Certified correlations of the spin-(1, ½) Heisenberg chain with single-ion anisotropy

Each cell n ∈ ℤ has spins aₙ and bₙ of lengths 1 and ½ (ħ = 1), and

H = Σₙ [aₙ·bₙ + bₙ·aₙ₊₁ − (aᶻₙ)²].

Bound the mean of O = aˣₙbˣₙ + aʸₙbʸₙ, averaged over n, in every ground state, and then other correlations.

Bounds, including those on probabilities, are rounded outwards (lower ones down, upper ones up). Widths and probabilities come from the printed bounds.

The spectrum of O runs from about −0.707 to about 0.707. A matrix-product state of bond dimension χ = 16 has energy at most U = −2.3279 per cell. A ground state of H is a trial state for H + tΣₙO, so if that operator's energy is at least L(t), then t⟨O⟩ ≥ L(t) − U.

For t = 0.5, that operator is the sum of the translates of

K = 1.15 a₁·b₁ − 0.15 a₂·b₂ + b₁·a₂ − (aᶻ₂)² − 0.2 (aˣ₁bˣ₁ + aʸ₁bʸ₁) + 0.7 (aˣ₂bˣ₂ + aʸ₂bʸ₂).

The sectors of K begin at −2.430 for total Sᶻ = 0, −2.5472 for ±1, −2.543 for ±2 and 0 for ±3. So ⟨O⟩ ≥ (−2.548 + 2.3279)/0.5 ≥ −0.441.

For t = −0.5, take

K = a₁·b₁ + b₁·a₂ + 0.25 (aᶻ₁)² − 1.25 (aᶻ₂)² − 0.75 (aˣ₁bˣ₁ + aʸ₁bʸ₁) + 0.25 (aˣ₂bˣ₂ + aʸ₂bʸ₂).

The sectors of K begin at −2.148 for total Sᶻ = 0, −2.2191 for ±1, −2.192 for ±2 and 0 for ±3. So ⟨O⟩ ≤ (−2.220 + 2.3279)/(−0.5) ≤ −0.215.

Averaged over translations, any state's density matrix on the consecutive sites a₁, b₁, a₂, b₂, a₃, b₃, a₄ (written a₁…a₄) has equal marginals on its first and last five spins. Minimizing the energy over all such matrices, at round values of t picked with hindsight from the optimization below, gives:

t | L(t) | ⟨O⟩
−0.1 | −2.2980 | ≤ −0.299
−0.05 | −2.3128 | ≤ −0.302
−0.02 | −2.32190 | ≤ −0.300
0.02 | −2.33450 | ≥ −0.330
0.05 | −2.3443 | ≥ −0.328
0.1 | −2.3609 | ≥ −0.330

With t optimized for each side, and shown rounded, the interval closes as follows. Each row rests on separate certificates, which are not printed. Widths are fractions of the operator's spectral range.

best cluster tried of each length, by L(0) | L(0) | best t (lower, upper) | ⟨O⟩ | width | time
a₁b₁a₂ | −2.415 | 1.13, −0.74 | −0.478 to −0.189 | 20% | 0.06 s
a₁…b₂ | −2.352 | 0.50, −0.396 | −0.439 to −0.231 | 15% | 0.1 s
b₁…b₃ | −2.3321 | 0.186, −0.17 | −0.371 to −0.277 | 6.6% | 0.2 s
a₁…b₃ | −2.3298 | 0.12, −0.117 | −0.349 to −0.287 | 4.4% | 0.5 s
a₁…a₄ | −2.32815 | 0.050, −0.050 | −0.327 to −0.303 (valid, but perhaps not optimal) | 1.7% | 17 s

Without any U, a₁…a₄ allows −0.708 to 0.708; with U = −1.99999 (χ = 1), −0.640 to 0.136; with U = −2.3263 (χ = 2), −0.345 to −0.284.

The same method bounds other means. The last two columns, from the density matrix that gives L(0) and from the trial state, are uncertified.

operator | spectral range | proved on a₁…a₄ | width | at L(0) | trial state
aₙ·bₙ | 1.5 | −0.722 to −0.700 | 1.5% | −0.711 | −0.711
(aᶻₙ)² | 1 | 0.9005 to 0.9105 | 1.0% | 0.9056 | 0.9060
aᶻₙbᶻₙ | 1 | −0.403 to −0.390 | 1.3% | −0.396 | −0.397
aˣₙbˣₙ + aʸₙbʸₙ | 1.414 | −0.327 to −0.303 (valid, but perhaps not optimal) | 1.7% | −0.315 | −0.314
aᶻₙaᶻₙ₊₁ | 2 | 0.756 to 0.784 | 1.4% | 0.770 | 0.771
aˣₙaˣₙ₊₁ + aʸₙaʸₙ₊₁ | 2.828 | 0.116 to 0.136 | 0.71% | 0.126 | 0.123
bᶻₙbᶻₙ₊₁ | 0.5 | 0.1491 to 0.1587 | 1.9% | 0.1540 | 0.1542
bˣₙbˣₙ₊₁ + bʸₙbʸₙ₊₁ | 1 | 0.0454 to 0.0530 | 0.76% | 0.0492 | 0.0480
aᶻₙbᶻₙ₊₁ | 1 | −0.344 to −0.324 | 2.0% | −0.334 | −0.335

These averages over n have consequences. The spins aₙ and bₙ are entangled for at least some n, as −0.7 < −0.5, the limit for separable states. The spin aₙ has z component 0 with mean probability 8.9 to 10.0%.